Electron capture from He⁺ (n = 3) into Al¹²⁺ (n = 15)

An electron in ℝ³ has H = −½Δ − 13/r_A − 2/r_B in atomic units, with A and B fixed R apart. In ξ = (r_A+r_B)/R and η = (r_B−r_A)/R, the level 17vσ of AlHe¹⁴⁺ has axial angular momentum m = 0, no node in ξ and 16 nodes in η, and 18wσ has one more in η (the names are those of the united atom). How close do their energies E come for 60 ≤ R ≤ 90?

Bounds are rounded outwards (lower ones down, upper ones up). Percentages and the tables' bounds on the gap come from the printed numbers.

A's n = 15 parabolic state with n₁ = 0, n₂ = 14 has E ≈ −0.3756 − 2/R − 630/(13R²) − 1267/R³, and B's n = 3 state with n₂ = 2 has E ≈ −2/9 − 13/R − 117/(2R²) − 234/R³. To order 1/R these uncertified curves meet at 11/(23/150) = 71.7, and with all their terms at 71.3. Their combinations have 14 + 2 = 16 or 17 nodes in η.

With E = −2p²/R², 2r_Ar_B(H−E) is the sum of X = −∂(ξ²−1)∂ + p²(ξ²−1) − 15Rξ on ξ > 1 and Y = −∂(1−η²)∂ + p²(1−η²) − 11Rη on |η| < 1. Both levels use X's lowest eigenvalue α, with Y's 17th or 18th β. Those never coincide, so 17vσ and 18wσ can't cross. As α + β grows with p and vanishes at a level, the level is above a trial energy exactly when α + β > 0 there. On Laguerre and Legendre series, X and Y are diagonal plus a sum of squares. Dropping the squares beyond a cut gives exact floors under α and β, and zeroing the coefficients beyond it gives ceilings.
At R = 70.3192 and p = 32.22965, 17vσ has α ≤ −1008.0888 and β ≤ 1008.0884, so α + β ≤ −0.0004, and 18wσ has α ≥ −1008.089 and β ≥ 1008.090, so α + β ≥ 0.001. In Y, 1039(1−η²) − 773.5η crests at η = −0.37 with the value 1183.0, 174.9 above 17vσ's β ≈ 1008.1, so the electron has to tunnel from B to A.

At 70.3192, cuts at N Laguerre and L Legendre terms give:
N | L | 17vσ | 18wσ | apart by at least | time
3 | 42 | [−0.4289, −0.4201] | [−0.4213, −0.4142] | overlap | 40 ms
3 | 46 | [−0.4215, −0.4201] | [−0.4213, −0.4198] | overlap | 50 ms
4 | 50 | [−0.4201488, −0.4201391] | [−0.4201425, −0.4201360] | overlap | 50 ms
4 | 54 | [−0.4201430, −0.4201397] | [−0.4201399, −0.4201379] | overlap | 60 ms
5 | 54 | [−0.42013985, −0.42013980] | [−0.42013800, −0.42013795] | 0.0000018 | 50 ms
6 | 58 | [−0.42013982, −0.42013981] | [−0.42013796, −0.42013795] | 0.00000185 | 60 ms

From 60 to 90 the two trade places. The last column has each one's probability (uncertified) of being on B's side of the crest in Y's potential.
R | 17vσ | 18wσ | gap ≤ | on B
60 | [−0.458, −0.457] | [−0.435, −0.434] | 0.024 | >0.99, <0.01
70.317 | [−0.4201458, −0.4201457] | [−0.4201410, −0.4201409] | 4.9×10⁻⁶ | 0.96, 0.04
70.3185 | [−0.4201415, −0.4201414] | [−0.4201392, −0.4201391] | 2.4×10⁻⁶ | 0.80, 0.20
70.3192 | [−0.420139811, −0.420139810] | [−0.420137959, −0.420137958] | 1.86×10⁻⁶ | 0.50, 0.50
70.32 | [−0.4201385, −0.4201384] | [−0.4201361, −0.4201360] | 2.5×10⁻⁶ | 0.17, 0.83
70.322 | [−0.4201362, −0.4201361] | [−0.4201303, −0.4201302] | 6.0×10⁻⁶ | 0.03, 0.97
90 | [−0.407, −0.406] | [−0.375, −0.374] | 0.033 | <0.01, >0.99

A table says nothing between its rows, but the product RE falls as R grows, by the virial theorem. So on a stretch [x, y] the gap is at least (y × 18wσ's floor at y − x × 17vσ's ceiling at x)/y. For instance,
on [83.7, 90], (83.7×0.409 − 90×0.375)/90 ≥ 0.00537;
on [79.4, 83.7], (79.4×0.412 − 83.7×0.387)/83.7 ≥ 0.00383;
on [76.5, 79.4], (76.5×0.414 − 79.4×0.397)/79.4 ≥ 0.00187;
on [70.31928, 70.31945], (70.31928×0.42013965 − 70.31945×0.42013742)/70.31945 ≥ 1.21×10⁻⁶;
on [70.31911, 70.31928], (70.31911×0.42013999 − 70.31928×0.4201378)/70.31928 ≥ 1.17×10⁻⁶;
on [70.31894, 70.31911], (70.31894×0.42014037 − 70.31911×0.42013814)/70.31911 ≥ 1.21×10⁻⁶;
on [62, 64.9], (62×0.449 − 64.9×0.427)/64.9 ≥ 0.00193;
on [60, 62], (60×0.457 − 62×0.431)/62 ≥ 0.0112.
59 stretches prove a gap of at least 1.00×10⁻⁶, 84 stretches (4.9 s) prove 1.70×10⁻⁶, and 132 stretches (8.0 s) prove 1.82×10⁻⁶. So the least gap is in [1.82×10⁻⁶, 1.86×10⁻⁶], which fixes it to 2.2%; its top end is 0.00084% of He⁺'s n = 3 binding energy.

The slopes of the two series differ by 11/R² + 20.1/R³ − 3100/R⁴ = 0.00216 at R = 70.3. With that, Landau–Zener theory (no bound) gives even odds of capture in one passage at the radial speed π(1.86×10⁻⁶)²/(2 ln 2 × 0.00216) = 3.6×10⁻⁹.